A triangle in the magnetic field B = 2.5

The vertices are (0, 0), (4, 1) and (0, 4). Bound the lowest eigenvalue λ₁ of the continuum (−i∇ − A)², with curl A = B and hard walls.

Bounds, including that on |A|, are rounded outwards (lower ones down, upper ones up). Percentages come from the printed bounds.

The flux is 2.5×8/2π = 3.18 quanta. Take A = B(−0.1x − 0.5y + 0.9, 0.5x + 0.1y − 0.9).

corner | A/B | squared
(0, 0) | (0.9, −0.9) | 1.62
(4, 1) | (0, 1.2) | 1.44
(0, 4) | (−1.1, −0.5) | 1.46

So |A| ≤ 1.28B, and by the triangle inequality no √λₙ moves faster than 1.28 per unit of B. If the bound so carried for level n exceeds Ritz value n − 1, Lehmann–Goerisch restores tight lower bounds below n. Each step thus spends at least one level. At B = 0, where Lehmann–Goerisch starts the chain from Liu's bound on a higher level, 2.9187 ≤ λ₁ ≤ 2.9188. Each row carries one bound to the next field, checks it against the Ritz value below it, and encloses λ₁ there.

at the old B | new B | carried bound | Ritz | λ₁
λ₃₂ ≥ 60.80 | 0.02 | (√60.80 − 0.0256)² ≥ 60.40 | λ₃₁ ≤ 59.43 | 2.918 to 2.919
λ₂₉ ≥ 56.09 | 0.04 | (√56.09 − 0.0256)² ≥ 55.70 | λ₂₈ ≤ 54.79 | 2.918 to 2.919
λ₂₆ ≥ 51.41 | 0.06 | (√51.41 − 0.0256)² ≥ 51.04 | λ₂₅ ≤ 50.04 | 2.919 to 2.920
λ₂₅ ≥ 48.70 | 0.08 | (√48.70 − 0.0256)² ≥ 48.34 | λ₂₄ ≤ 46.58 | 2.919 to 2.920
λ₂₄ ≥ 46.11 | 0.1 | (√46.11 − 0.0256)² ≥ 45.76 | λ₂₃ ≤ 44.98 | 2.919 to 2.920
λ₂₁ ≥ 42.60 | 0.12 | (√42.60 − 0.0256)² ≥ 42.26 | λ₂₀ ≤ 41.30 | 2.920 to 2.921
λ₂₀ ≥ 41.01 | 0.16 | (√41.01 − 0.0512)² ≥ 40.35 | λ₁₉ ≤ 39.77 | 2.921 to 2.922
λ₁₉ ≥ 39.50 | 0.3 | (√39.50 − 0.1792)² ≥ 37.27 | λ₁₈ ≤ 36.58 | 2.928 to 2.929
λ₁₈ ≥ 36.31 | 0.42 | (√36.31 − 0.1536)² ≥ 34.48 | λ₁₇ ≤ 34.02 | 2.937 to 2.938
λ₁₇ ≥ 33.73 | 0.46 | (√33.73 − 0.0512)² ≥ 33.13 | λ₁₆ ≤ 32.70 | 2.941 to 2.942
λ₁₅ ≥ 31.78 | 0.52 | (√31.78 − 0.0768)² ≥ 30.91 | λ₁₄ ≤ 30.53 | 2.947 to 2.948
λ₁₄ ≥ 30.37 | 0.7 | (√30.37 − 0.2304)² ≥ 27.88 | λ₁₃ ≤ 27.72 | 2.971 to 2.972
λ₁₃ ≥ 27.48 | 0.84 | (√27.48 − 0.1792)² ≥ 25.63 | λ₁₂ ≤ 25.45 | 2.994 to 2.995
λ₁₂ ≥ 25.32 | 0.92 | (√25.32 − 0.1024)² ≥ 24.29 | λ₁₁ ≤ 24.01 | 3.009 to 3.010
λ₁₁ ≥ 23.95 | 1.02 | (√23.95 − 0.128)² ≥ 22.71 | λ₁₀ ≤ 22.40 | 3.030 to 3.031
λ₁₀ ≥ 22.36 | 1.22 | (√22.36 − 0.256)² ≥ 20.00 | λ₉ ≤ 19.85 | 3.077 to 3.078
λ₉ ≥ 19.81 | 1.38 | (√19.81 − 0.2048)² ≥ 18.02 | λ₈ ≤ 17.92 | 3.121 to 3.122
λ₈ ≥ 17.88 | 1.44 | (√17.88 − 0.0768)² ≥ 17.23 | λ₇ ≤ 16.97 | 3.139 to 3.140
λ₇ ≥ 16.95 | 1.7 | (√16.95 − 0.3328)² ≥ 14.32 | λ₆ ≤ 14.22 | 3.225 to 3.226
λ₆ ≥ 14.20 | 1.96 | (√14.20 − 0.3328)² ≥ 11.80 | λ₅ ≤ 11.75 | 3.324 to 3.325
λ₅ ≥ 11.73 | 2.06 | (√11.73 − 0.128)² ≥ 10.86 | λ₄ ≤ 10.74 | 3.365 to 3.366
λ₄ ≥ 10.72 | 2.4 | (√10.72 − 0.4352)² ≥ 8.059 | λ₃ ≤ 7.931 | 3.520 to 3.521
λ₃ ≥ 7.929 | 2.5 | (√7.929 − 0.128)² ≥ 7.224 | λ₂ ≤ 5.635 | 3.57004 to 3.57005

After 23 steps with 651 quintic functions (5.7 s), 3.57004 ≤ λ₁ ≤ 3.57005, a width of 0.0015% of the magnetic shift, which is about 3.57005 − 2.9187 = 0.65135. Also 5.634 ≤ λ₂ ≤ 5.635. The Landau bound λ₁ ≥ B reaches 70% of λ₁, and the diamagnetic bound, which is the field-free 2.9187, reaches 82%. Uncertified, the field-free state has the position covariance C ≈ [0.256, −0.035; −0.035, 0.230], so its shift B² det C/tr C ≈ 0.741 in the best linear gauge is 1.14 times the true one.